Two-dimensional H₂⁺ at a bond length of 1 in a trap, odd in z: finding a lower bound with a short, complete proof

An electron moves in the xz plane around two fixed nuclei on the z axis: A, of charge 1, at z = −0.5, and B, of charge 1, at z = 0.5. Its distances are a from A, b from B and r from the origin. A harmonic trap of frequency 1 is centred on the origin. E is the lowest level that is odd in z. In atomic units, without the constant Coulomb energy between A and B,
  H = −∇²/2 + V, with V = −1/a − 1/b + r²/2.
A large variational calculation gives E ≈ −1.63903 (computed). The task is to prove a lower bound without a basis set.

Use the elliptic coordinates λ = a + b and μ = a − b, and let p = λ² − μ², so that λ ≥ 1, −1 ≤ μ ≤ 1 and V = (−1 + λ² + μ²)/8 − 4λ/p. The lowest state is unique and has no nodes beyond those that its symmetry forces, so it is χ times a function of λ and μ that is even in μ, where χ = z. As ∇²χ = 0, ∇²(χf) = χΔf, where Δf = ∇²f + 2∇χ·∇f/χ. Then
  |∇λ|² = 4(λ² − 1)/p, |∇μ|² = 4(1 − μ²)/p, ∇λ·∇μ = 0, Δλ = 12λ/p − 8/(λp), Δμ = 8/(μp) − 12μ/p.

The local energy of φ = χ exp(−S) is
  W = Hφ/φ = V + ΔS/2 − |∇S|²/2.
For any state ψ of this form, integration by parts gives ⟨ψ|H − W|ψ⟩ = ∫|∇ψ − ψ∇φ/φ|²/2 ≥ 0, so E ≥ inf W (Barta's inequality). Here S must be finite inside the region. It may have cusps, but no kink across a line, which would add a delta function to W. To be checked by hand, the proof must be short, so allow at most 20 terms in the numerator of W minus a constant, as one fraction in λ and μ. Limits are for ε → 0⁺. Proved bounds are rounded outwards.

A beam search adds simple terms to S one at a time, within that limit, with constants sized from the variational calculation. At each step it keeps up to three forms of S, judged by their gap to the computed E and the length of the numerator, and in all it tries about 90. The steps below retrace the start of the winning form, and show in hindsight that all but the last fall short of the final bound. Each new term is compared with others that are picked afterwards, from those that do clearly worse, or from the best few of those that are too long for the search.

Start with S = αλ, for which
  W = −4α/(λp) − 2α²(λ² − 1)/p + (−1 + λ² + μ²)/8 + 2(3α − 2)λ/p.
A search over simple configurations finds a few that bound inf W from above.
  At λ = 1, μ = 1 − ε (at B), εW tends to C₁ = α − 2, which must not be negative.
  At λ = 2, μ = 1 (on the axis, 0.50 from B), W is W₁ = −2α² + 10α/3 − 13/6.
So inf W ≤ W₁ + 5C₁ = −2α² + 25α/3 − 73/6 = −251/72 − (12α − 25)²/72. Whatever the coefficients, that is at most −3.4.

Some candidates for a term βf, with all the coefficients optimized (computed):
  f | terms in the numerator | best β | inf W
  ln(5 + λ²μ²) | 21 | −0.071 | −4.01
  λμ⁴ | 14 | −0.072 | −3.06
  1/(3 + λ + μ) + 1/(3 + λ − μ) | 53 | −3.5 | −2.07
  1/λ | 9 | −0.47 | −2.40
  ln(1 + λ) | 11 | 2.4 | −2.59
Another candidate within the limit, μ²/λ², does better at this step. But the winning form has f = 1/λ, for which Δf = −4/(λp), so that S = αλ + β/λ and
  W = 4β(λ² − 1)/(λ³p) + 4β/(λ³p) − 2(2α + 3β)/(λp) + (−1 + λ² + μ²)/8 + 2(3α − 2)λ/p − 2(α − β/λ²)²(λ² − 1)/p.
A search over simple configurations finds a few that bound inf W from above.
  At λ = 1, μ = 1 − ε (at B), εW tends to C₁ = α − β − 2, which must not be negative.
  At λ = 1.5, μ = 1 (on the axis, 0.25 from B), W is W₁ = −2α² + 16αβ/9 − 32β²/81 + 76α/15 − 16β/15 − 723/160.
So inf W ≤ W₁ + 32C₁/15 = −2α² + 16αβ/9 − 32β²/81 + 36α/5 − 16β/5 − 4217/480 = −5533/2400 − 2(45α − 20β − 81)²/2025. Whatever the coefficients, that is at most −2.3.

Some candidates for a term γf, with all the coefficients optimized (computed):
  f | terms in the numerator | best γ | inf W
  μ² | 9 | −0.11 | −1.68
  μ²/λ² | 15 | −0.10 | −1.92
  ln(λ² + μ²) | 25 | −0.13 | −2.03
The winning form has f = μ², for which Δf = 8(3 − 4μ²)/p, so that S = αλ + β/λ + γμ².
The winning form has one more term, ln(3 + λ²), which raises inf W to about −1.671 (computed). But no short proof is found beyond this step, so stop here.
This step's optimum has α ≈ 1.37, β ≈ −0.424 and γ ≈ −0.105. To leave room to round the coefficients, aim for E ≥ −1.69. No short proof of that is found, so settle for E ≥ −1.7.

Round the coefficients to fractions one at a time, optimizing the rest again. Repeat with larger denominators, and keep the shortest proof found. With S = 1.375λ − 0.425/λ − 0.105μ²,
  p(V + 1.7) = −4λ + 1.575λ² + 0.125λ⁴ − 1.575μ² − 0.125μ⁴
  pΔS/2 = 8.25λ − 4.65/λ + 1.68μ² − 1.26
  p|∇S|²/2 = 2(0.425/λ² + 1.375)²(λ² − 1) + 0.0882μ²(1 − μ²)
The variables separate, as p(W + 1.7) = F + G with
  F = −4.65/λ + 4.25λ + 1.575λ² + 0.125λ⁴ − 2(0.425/λ² + 1.375)²(λ² − 1)
  G = −1.26 + 0.0168μ² − 0.0368μ⁴
Numerically, F is lowest near λ = 1.09, at 1.2847, and G near μ = 1.00, at −1.2800. As p > 0, it is enough to prove F ≥ 1.282 and G ≥ −1.282.
Clearing the denominators of F,
  N = 4000λ⁴(F − 1.282) = 1445 + 7905λ² − 18600λ³ + 647λ⁴ + 17000λ⁵ − 8825λ⁶ + 500λ⁸
Put λ = 1 + v, with v ≥ 0. Then
  N = 72 − 1352v + 7612v² + 5488v³ − 11728v⁴ − 7950v⁵ + 5175v⁶ + 4000v⁷ + 500v⁸
Rounding each coefficient down gives N ≥ 4Q, where
  Q = 18 − 350v + 1900v² + 1350v³ − 3000v⁴ − 2000v⁵ + 1275v⁶ + 1000v⁷ + 125v⁸
    Its terms come closest to cancelling near v = 1, so try simple squares, including some that are small there, and choose among them by linear programming:
    = 20v³(1 − v)²(80 + 55v + 6v³) + 18(1 − 10v + 9v²)² + 1240v³(1 − v²)² + 22v(2 − 23v + 21v²)²/9 + 2v/9 + 8v²/9 + 2264v³/9 + 10v⁴/3 + 2v⁵ + 55v⁶ + 5v⁸
Clearing the denominators of G,
  M = 2500(1.282 + G) = 55 + 42μ² − 92μ⁴
Using the symmetry, take 0 ≤ μ ≤ 1. Then
  M = 55(1 − μ²)² + 152μ²(1 − μ²) + 5μ⁴
In the final forms, every term is a product of squares and of factors that are nonnegative in the allowed ranges, so W ≥ −1.7 everywhere, and E ≥ −1.7.